Bound states of a waveguide junction with three leads

· · ← A · ·
· · · B C ·
· · · D · ·
· E F G H I
J K L M · ↓
↓ · N · · ·

A to N are unit squares. Each arrow continues its row or column to infinity. With hard walls, bound the eigenvalues λₙ of −∇² below the continuum.

Bounds are rounded outwards (lower ones down, upper ones up). Gaps and binding energies come from the printed numbers.

The leads are 1 wide, so the continuum's edge is π² = 9.869604. Hersch's method gives each shared border its own number p, and adds p∫ψ² over that border to the energy on one side and −p∫ψ² on the other, which changes nothing in total. Each piece then separates into intervals with these Robin coefficients at their ends (∞ at walls), and λ₁ is at least the lowest piece's level. The table gives each interval's two coefficients and its ground state, with rounded constants and coordinates measured within the piece, and adds up the exact levels, each rounded down.

piece | x ends: ground state | y ends: ground state | level ≥
A | (2.65, ∞): sin(2.40(1−x)) | (−1.8, ∞): sinh(1.68(1−y)) | 5.78 − 2.82 = 2.96
B | (∞, 2.6): sin(2.40x) | (−1.7, 1.8): sinh(1.70(1−y) + 1.8) | 5.74 − 2.88 = 2.86
C | (−2.6, ∞): sinh(2.57(1−x)) | (∞, ∞): sin(πy) | −6.61 + 9.86 = 3.25
D | (∞, ∞): sin(πx) | (−2.6, 1.7): cosh(2.61(1−y) + 0.78) | 9.86 − 6.80 = 3.06
E | (∞, −0.5): sin(1.17x) | (−0.4, ∞): sin(1.26(1−y)) | 1.35 + 1.59 = 2.94
F | (0.5, 0.1): cos(0.734x − 0.60) | (−0.1, ∞): sin(1.50(1−y)) | 0.53 + 2.26 = 2.79
G | (−0.1, 2.6): sin(1.08(1−x) + 0.39) | (0.2, 2.6): sin(1.27(1−y) + 0.45) | 1.17 + 1.61 = 2.78
H | (−2.6, 1.8): cosh(2.61(1−x) + 0.85) | (∞, ∞): sin(πy) | −6.79 + 9.86 = 3.07
I | (−1.8, ∞): sinh(1.68(1−x)) | (2.65, ∞): sin(2.40(1−y)) | −2.82 + 5.78 = 2.96
J | (∞, −1.8): sinh(1.68x) | (2.65, ∞): sin(2.40(1−y)) | −2.82 + 5.78 = 2.96
K | (1.8, −0.8): sinh(0.576x + 0.33) | (∞, 0.4): sin(1.79y) | −0.34 + 3.20 = 2.86
L | (0.8, 0.7): cos(1.15x − 0.61) | (2.6, 0.1): sin(1.22y + 0.44) | 1.32 + 1.47 = 2.79
M | (−0.7, ∞): sin(0.921(1−x)) | (∞, −0.2): sin(1.43y) | 0.84 + 2.05 = 2.89
N | (∞, ∞): sin(πx) | (∞, −2.6): sinh(2.57y) | 9.86 − 6.61 = 3.25

The leads at A, I and J, with p = −2.65, have π² − 2.65² ≥ 2.84. So λ₁ ≥ 2.78.

Cutting off a lead 1.5 widths down with a Robin wall of coefficient κ leaves a tail that costs at least its threshold minus κ². So λₙ is at least the smaller of that and the cut region's n-th level, which finite elements bound by Lehmann–Goerisch. The same functions, with tails that decay at the rate κ, give upper bounds. Binding is the edge minus the upper bound.

n | κ | lower | upper | binding/edge | gap/binding
1 | 2.607 | 3.06992 | 3.06994 | 68.9% | 0.00029%
2 | 2.028 | 5.75437 | 5.75446 | 41.7% | 0.0022%
3 | 1.476 | 7.68758 | 7.68782 | 22.1% | 0.011%
4 | 1.285 | 8.21671 | 8.21707 | 16.7% | 0.022%
5 | 0.8335 | 9.17437 | 9.17465 | 7.04% | 0.040%
6 | 0.7497 | 9.30693 | 9.30729 | 5.70% | 0.064%

Neumann cuts at the arrows' tails leave level 7 at or above 10.11, so exactly six levels lie below the edge. The maps give the trial probabilities in percent (uncertified), with the sign of ψ, or ± where both signs matter.

n = 1, with under 1% in the leads:
 ·  ·  · <1  ·  ·
 ·  ·  · <1 <1  ·
 ·  ·  ·  1  ·  ·
 ·  8 25 13 <1 <1
<1 10 32 10  ·  ·
 ·  ·  1  ·  ·  ·

n = 2, with under 1% in the leads:
  ·   ·   ·  <1   ·   ·
  ·   ·   ·  <1  <1   ·
  ·   ·   ·  +3   ·   ·
  · −13  ±7 +33  +3  <1
 −2 −21  ±8 +10   ·   ·
  ·   ·  <1   ·   ·   ·

n = 3, with 4% in the leads:
  ·   ·   · +19   ·   ·
  ·   ·   · +51 +10   ·
  ·   ·   ·  +9   ·   ·
  ·  +1  <1  +1  <1  <1
 +1  +1  −2  −1   ·   ·
  ·   ·  <1   ·   ·   ·

n = 4, with 3% in the leads:
  ·   ·   ·  +3   ·   ·
  ·   ·   ·  +4  +1   ·
  ·   ·   ·  −3   ·   ·
  ·  −8  ±2 −18  −6  −2
 −7 −10 +24  +5   ·   ·
  ·   ·  +4   ·   ·   ·

n = 5, with 17% in the leads:
  ·   ·   ·  <1   ·   ·
  ·   ·   ·  <1  <1   ·
  ·   ·   ·  <1   ·   ·
  ·  −8 −17  ±1  +3  +7
+21  +9 +10  +4   ·   ·
  ·   ·  +3   ·   ·   ·

n = 6, with 34% in the leads:
  ·   ·   ·  <1   ·   ·
  ·   ·   ·  <1  <1   ·
  ·   ·   ·  <1   ·   ·
  ·  +1  ±1  −1 +12 +37
 −9  −3  +1  −1   ·   ·
  ·   ·  <1   ·   ·   ·